Exactly solvable pieces for the spin-1/2 Heisenberg model on the anisotropic triangular lattice, J = (1, 1/3)

Spins 1/2 sit on the infinite anisotropic triangular lattice. Its 2D cell has one site (A), and A(0,1) is A shifted by (0,1) cells. Each cell's three bonds form two symmetry classes:
class 1, J₁ = 1: A–A(0,1), A–A(1,−1) (making a connected net)
class 2, J₂ = 1/3: A–A(1,0) (making chains)
H = Σ J Sᵢ·Sⱼ counts each bond once, with ħ = 1. Bound the ground-state energy per site, e.

Decimal bounds are rounded outwards (lower ones down, upper ones up). Gaps and percentages come from the printed numbers.

Let cₖ be the mean of ⟨S·S⟩ over class k. The classes have 2 and 1 bonds per site, so e = 2c₁ + (1/3)c₂. An operator inequality on a small piece, averaged over its symmetry copies, constrains c₁ and c₂ in any state. Minimizing e under such constraints gives a lower bound. A piece's sites are numbered as listed, and a sum of spins shares its letter with its quantum number.

Single bonds allow −3/4 ≤ c₁, c₂ ≤ 1/4, so e ≥ −7/4, with the optimum c = (−3/4, −3/4).

Stars.
(a) On the four-arm star {A, A(0,1), A(0,−1), A(1,−1), A(−1,1)}, K = S₂+S₃+S₄+S₅ and T = S₁+K give S₁·K = (1/2)T(T+1) − (1/2)K(K+1) − 3/8, with minimum −3/2 at (K, T) = (2, 3/2) (next −1 at (1, 1/2), then 0 at (0, 1/2)). Its four bonds of class 1 give 4c₁ ≥ −3/2, which the last optimum's −3 violates.
(b) On the six-arm star {A, A(1,0), A(−1,0), A(0,1), A(0,−1), A(1,−1), A(−1,1)}, K = S₂+…+S₇ and T = S₁+K give S₁·K = (1/2)T(T+1) − (1/2)K(K+1) − 3/8, with minimum −2 at (K, T) = (3, 5/2) (next −3/2 at (2, 3/2), then −1 at (1, 1/2)). Its bonds 1–4, 1–5, 1–6, 1–7 (class 1) and 1–2, 1–3 (class 2) give 4c₁ + 2c₂ ≥ −2, which the last optimum's −9/2 violates.
By (a) and (b), e = (1/3)(4c₁) + (1/6)(4c₁ + 2c₂) ≥ −1/2 − 1/3 = −5/6, now at c = (−3/8, −1/4).

Simplices.
(c) On the triangle {A, A(1,0), A(0,1)}, T = S₁+S₂+S₃ gives S₁·S₂ + S₁·S₃ + S₂·S₃ = (1/2)T(T+1) − 9/8, with minimum −3/4 at T = 1/2 (next 3/4 at 3/2). Its bonds 1–3, 2–3 (class 1) and 1–2 (class 2) give 2c₁ + c₂ ≥ −3/4, which the last optimum's −1 violates.
By (a) and (c), e = (1/3)(4c₁) + (1/3)(2c₁ + c₂) ≥ −1/2 − 1/4 = −3/4, now at c = (−3/8, 0).

Complete multipartite pieces.
(d) On the square {A, A(1,0), A(0,1), A(1,−1)} (opposite corners first), K = S₁+S₂, L = S₃+S₄ and T = K+L give K·L = (1/2)T(T+1) − (1/2)L(L+1) − (1/2)K(K+1), with minimum −2 at (K, L, T) = (1, 1, 0) (next −1 at (1, 1, 1)). Its four bonds of class 1 give 4c₁ ≥ −2, which the last optimum's −3/2 satisfies.
They gain nothing, as c = (−3/8, 0) still satisfies both inequalities kept for these pieces. The other is 2c₁ + 2c₂ ≥ −2, from equal weights on the square {A, A(0,1), A(1,0), A(−1,1)} (opposite corners first).

Pieces with weighted inner bonds.
(e) On the bow tie {A, A(0,1), A(−1,1), A(0,−1), A(1,−1)}, K = S₂+S₃, L = S₄+S₅, M = K+L and T = S₁+M give 2S₁·M + S₄·S₅ + S₂·S₃ = T(T+1) − M(M+1) + (1/2)L(L+1) + (1/2)K(K+1) − 9/4, with minimum −5/2 at (K, L, M, T) = (0, 1, 1, 1/2) and (1, 1, 2, 3/2) (next −3/2 at (0, 0, 0, 1/2) and (1, 1, 1, 1/2)), up to swapping like groups of sites. Its bonds 1–2, 1–3, 1–4, 1–5 (class 1) and 2–3, 4–5 (class 2), counted with their weights, give 8c₁ + 2c₂ ≥ −5/2, which the last optimum's −3 violates.
By (a) and (e), e = (1/6)(4c₁) + (1/6)(8c₁ + 2c₂) ≥ −1/4 − 5/12 = −2/3, now at c = (−3/8, 1/4).

Trial states give upper bounds.
Put A up, reversing with each step along the second axis. Then 2 of 2 and 0 of 1 bonds are antiparallel, so c = (−1/4, 1/4) and e ≤ −5/12 < −0.4166.
On each antiparallel bond, with i up and j down, now apply exp(−2iθ SˣᵢSʸⱼ), and write s = sin θ, u = cos θ. These gates commute, and a partner of spin S shortens a site's mean spin by u^(2S). Summing 2S over a site's partners gives m = 4. With g = uᵐ⁻¹, a gated bond's ⟨S·S⟩ is multiplied by gᵢgⱼ + s(gᵢ + gⱼ), and any other's by u^(2S) for each partner that its ends don't share:
  c₁ = −(1/4)u⁶ − (1/2)su³
  c₂ = (1/4)u⁴
At s = 0.29, c ≈ (−0.31918, 0.20972) and e ≤ −0.5684.
Or isolate the braced square {A(0,1), A(1,−1), A, A(1,0)}, repeated by (2,−2) and (1,1). Rotation-averaged ground states make all other bonds vanish. On {A(0,1), A(1,−1), A, A(1,0)}, K = S₁+S₂, L = S₃+S₄ and T = K+L give K·L + (1/3)S₃·S₄ = (1/2)T(T+1) − (1/3)L(L+1) − (1/2)K(K+1) − 1/4, with minimum −23/12 at (K, L, T) = (1, 1, 0). So e ≤ (−23/12)/4 = −23/48 < −0.4791.

Each row keeps the pieces above it, except in the last column. Gaps run from the exact fractions above to the −0.5684 of the gated state, relative to its magnitude.
pieces added | inequalities kept for these pieces (the strongest for each left side) | e ≥ | gap | e ≥ from these and single bonds
single bonds | 4 | −1.7500 | 208% | −1.7500
stars | 6 | −0.8334 | 47% | −0.8334
simplices | 1 | −0.7500 | 32% | −0.9167
complete multipartite pieces | 2 | −0.7500 | 32% | −1.1667
pieces with weighted inner bonds | 25 | −0.6667 | 17% | −0.6667
The last column also rests on:
  for simplices, e = (2/3)(−c₂) + (2c₁ + c₂) ≥ −1/6 − 3/4 = −11/12
  for complete multipartite pieces, e = (5/12)(4c₁) + (1/6)(2c₁ + 2c₂) ≥ −5/6 − 1/3 = −7/6
  for pieces with weighted inner bonds, e = (1/6)(−c₂) + (1/4)(8c₁ + 2c₂) ≥ −1/24 − 5/8 = −2/3
Of the inequalities kept in all rows together, 28 aren't printed above, as no bound in the table needs them.

So −0.6667 ≤ e ≤ −0.5684. The gated state leaves slack 0.2233 in (a) and 0.3660 in (e). Multiplied by 1/6 and 1/6, that is 38% and 62% of the gap of 0.0983. With e ≤ −0.5684, single bonds and the lettered inequalities force −0.375 ≤ c₁ ≤ −0.238; c₂ ≥ −0.273.